The order of levels in an oscillator with a non-polynomial term in two dimensions

(a) A particle in two dimensions has H = −∇² + V with V = r²/2 − 16/(1 + r²) − 1/(1 + r²)² (ħ²/2m = 1). Let E(n, ℓ) be the level with n radial nodes and angular momentum ℓ ≥ 0. Place E(1, 1) among the nodeless levels E(0, ℓ).
(b) As in (a), with V = r²/2 − 16/(1 + r²) − 10/(1 + r²)².

Bounds are rounded outwards (lower ones down, upper ones up). Percentages come from the rounded numbers as printed.

(a) Sector ℓ = 1. Writing ψ = re^(iθ)f(r) makes f a radial function in 4 dimensions, with ∇²f = f″ + 3f′/r and weight r³. Put y = 1/(1 + r²) ∈ (0, 1], so that y′ = −2ry², r² = 1/y − 1 and V = 1/(2y) − 1/2 − 16y − y². Let ξ = P exp(−∫W dr) have one node. States that vanish at ξ's node form a subspace of codimension one, on which Barta's argument works on each side, so E(1, 1) ≥ inf U with U = Hξ/ξ = V + div W − W² + (2WP′ − ∇²P)/P and div W = W′ + 3W/r. W is chosen to cancel the pole, and primes mean d/dr. Take P = y − 1/2 and W = r(2/3 + 2y/3). Then
  2WP′ − ∇²P = 32y³/3 − 8y/3 = (16y/3 + 32y²/3)(y − 1/2)
  V + div W − W² = 1/(18y) + 31/18 − 128y/9 + 7y²/9
  U = 1/(18y) + 31/18 − 80y/9 + 103y²/9
  y(U − 1/10) = 1/18 + 73y/45 − 80y²/9 + 103y³/9 = (y − 2/5)²(4/15 + 103y/9) + 29/2250 + y/225 ≥ 0
so E(1, 1) ≥ 1/10 = 0.1.

Take φ = y² and the orthogonal χ = (y − 1/2)φ. Matrix elements are taken as (g, Hh) = ∫(g′h′ + Vgh). Averaging over the normalized φ², ⟨yⁿ⁺¹⟩/⟨yⁿ⟩ = (n + 2)/(n + 4), so ⟨1/y⟩ = 3, ⟨y⟩ = 1/2, ⟨y²⟩ = 3/10, ⟨y³⟩ = 1/5 and ⟨y⁴⟩ = 1/7. Then
  (φ, Hφ) = ⟨1/(2y) − 1/2 − 17y²⟩ = 3/2 − 1/2 − 51/10 = −41/10
  (φ, Hχ) = ⟨−1/(4y) + 3/4 − y/2 + 33y²/2 − 25y³⟩ = −3/4 + 3/4 − 1/4 + 99/20 − 5 = −3/10
  (χ, Hχ) = ⟨1/(8y) − 5/8 + y − 51y²/4 + 45y³ − 37y⁴⟩ = 3/8 − 5/8 + 1/2 − 153/40 + 9 − 37/7 = 39/280
  ‖χ‖² = ⟨1/4 − y + y²⟩ = 1/4 − 1/2 + 3/10 = 1/20
The Ritz values solve (E + 41/10)(E − 39/14) = 9/5, so E(0, 1) ≤ −23/35 − √((241/70)² + 9/5) < −4.35 and E(1, 1) ≤ −23/35 + √((241/70)² + 9/5) < 3.04.

Sector ℓ = 2, where ψ = r²f(r) times a harmonic and the weight is r⁵. The state f = y^a has ⟨yⁿ⁺¹⟩/⟨yⁿ⟩ = (2a + n − 3)/(2a + n), and kinetic energy 6a(2a − 3)/(2a + 1). So ⟨H⟩ = 6a(2a − 3)/(2a + 1) + (2a − 1)/(4(a − 2)) − 1/2 − 8(2a − 3)/a − (a − 1)(2a − 3)/(a(2a + 1)), which has a minimum near a = 2.65, and a = 5/2 gives E(0, 2) ≤ 5 + 2 − 1/2 − 32/5 − 1/5 = −1/10 = −0.1.

Sector ℓ = 4, where ψ = r⁴f(r) times a harmonic and the weight is r⁹. Here H ≥ inf U with U = V + div W − W² and div W = W′ + 9W/r. For W = 5ry,
  div W = 40y + 10y² and W² = 25y − 25y²
  U = 1/(2y) − 1/2 − y + 34y²
  y(U − 157/50) = 1/2 − 91y/25 − y² + 34y³ = (y − 1/5)²(25/2 + 34y) + y²/10 ≥ 0
so E(0, 4) ≥ 157/50 = 3.14.

So E(0, 2) < E(1, 1) < E(0, 4), with 0.10 ≤ E(1, 1) ≤ 3.04, a width of 52% of its numerical height above E(0, 1). These bounds don't place E(0, 3). Numerically (uncertified), E(1, 1) ≈ 0.894, E(0, 1) ≈ −4.805, E(0, 2) ≈ −0.874, E(0, 3) ≈ 2.044 and E(0, 4) ≈ 4.345.

(b) Sector ℓ = 1. Writing ψ = re^(iθ)f(r) makes f a radial function in 4 dimensions, with ∇²f = f″ + 3f′/r and weight r³. Put y = 1/(1 + r²) ∈ (0, 1], so that y′ = −2ry², r² = 1/y − 1 and V = 1/(2y) − 1/2 − 16y − 10y². Take P = y − 7/12 and W = r(119/180 + 5y/3). Then
  2WP′ − ∇²P = −119y/45 − 181y²/45 + 44y³/3 = (68y/15 + 44y²/3)(y − 7/12)
  V + div W − W² = 2039/(32400y) + 12241/32400 − 715y/54 − 35y²/9
  U = 2039/(32400y) + 12241/32400 − 2351y/270 + 97y²/9
  y(U + 5/4) = 2039/32400 + 52741y/32400 − 2351y²/270 + 97y³/9 = (y − 5/12)²(37/135 + 97y/9) + (373/24300 − 121y/8100) ≥ 0
so E(1, 1) ≥ −5/4 = −1.25.

Take φ = y^(7/3) and the orthogonal χ = (y − 4/7)φ. Averaging over the normalized φ², ⟨yⁿ⁺¹⟩/⟨yⁿ⟩ = (3n + 8)/(3n + 14), so ⟨1/y⟩ = 11/5, ⟨y⟩ = 4/7, ⟨y²⟩ = 44/119, ⟨y³⟩ = 22/85 and ⟨y⁴⟩ = 22/115. Then
  (φ, Hφ) = ⟨1/(2y) − 1/2 + 52y/9 − 286y²/9⟩ = 11/10 − 1/2 + 208/63 − 12584/1071 = −14009/1785
  (φ, Hχ) = ⟨−2/(7y) + 11/14 − 479y/126 + 2096y²/63 − 370y³/9⟩ = −22/35 + 11/14 − 958/441 + 92224/7497 − 1628/153 = −2951/8330
  (χ, Hχ) = ⟨8/(49y) − 36/49 + 2609y/882 − 8275y²/294 + 528y³/7 − 490y⁴/9⟩ = 88/245 − 36/49 + 5218/3087 − 182050/17493 + 11616/595 − 2156/207 = 10068/670565
  ‖χ‖² = ⟨16/49 − 8y/7 + y²⟩ = 16/49 − 32/49 + 44/119 = 36/833
The Ritz values solve (E + 14009/1785)(E − 839/2415) = 8708401/2998800, so E(0, 1) ≤ −7332/1955 − √((33647/8211)² + 8708401/2998800) < −8.18 and E(1, 1) ≤ −7332/1955 + √((33647/8211)² + 8708401/2998800) < 0.69.

Sector ℓ = 2, where ψ = r²f(r) times a harmonic and the weight is r⁵. The state f = y^a has ⟨yⁿ⁺¹⟩/⟨yⁿ⟩ = (2a + n − 3)/(2a + n), and kinetic energy 6a(2a − 3)/(2a + 1). So ⟨H⟩ = 6a(2a − 3)/(2a + 1) + (2a − 1)/(4(a − 2)) − 1/2 − 8(2a − 3)/a − 10(a − 1)(2a − 3)/(a(2a + 1)), which has a minimum near a = 2.88, and a = 3 gives E(0, 2) ≤ 54/7 + 5/4 − 1/2 − 8 − 20/7 = −67/28 < −2.39.

Sector ℓ = 3, where ψ = r³f(r) times a harmonic and the weight is r⁷. Here H ≥ inf U with U = V + div W − W² and div W = W′ + 7W/r. For W = r(7/10 + 3y),
  div W = 28/5 + 18y + 6y² and W² = 49/(100y) + 371/100 + 24y/5 − 9y²
  U = 1/(100y) + 139/100 − 14y/5 + 5y²
  y(U − 1) = 1/100 + 39y/100 − 14y²/5 + 5y³ = 5y(y − 7/25)² + (1/100 − y/500) ≥ 0
so E(0, 3) ≥ 1.

So E(0, 2) < E(1, 1) < E(0, 3), with −1.25 ≤ E(1, 1) ≤ 0.69, a width of 25% of its numerical height above E(0, 1). Numerically (uncertified), E(1, 1) ≈ −0.592, E(0, 1) ≈ −8.418, E(0, 2) ≈ −2.775 and E(0, 3) ≈ 1.132.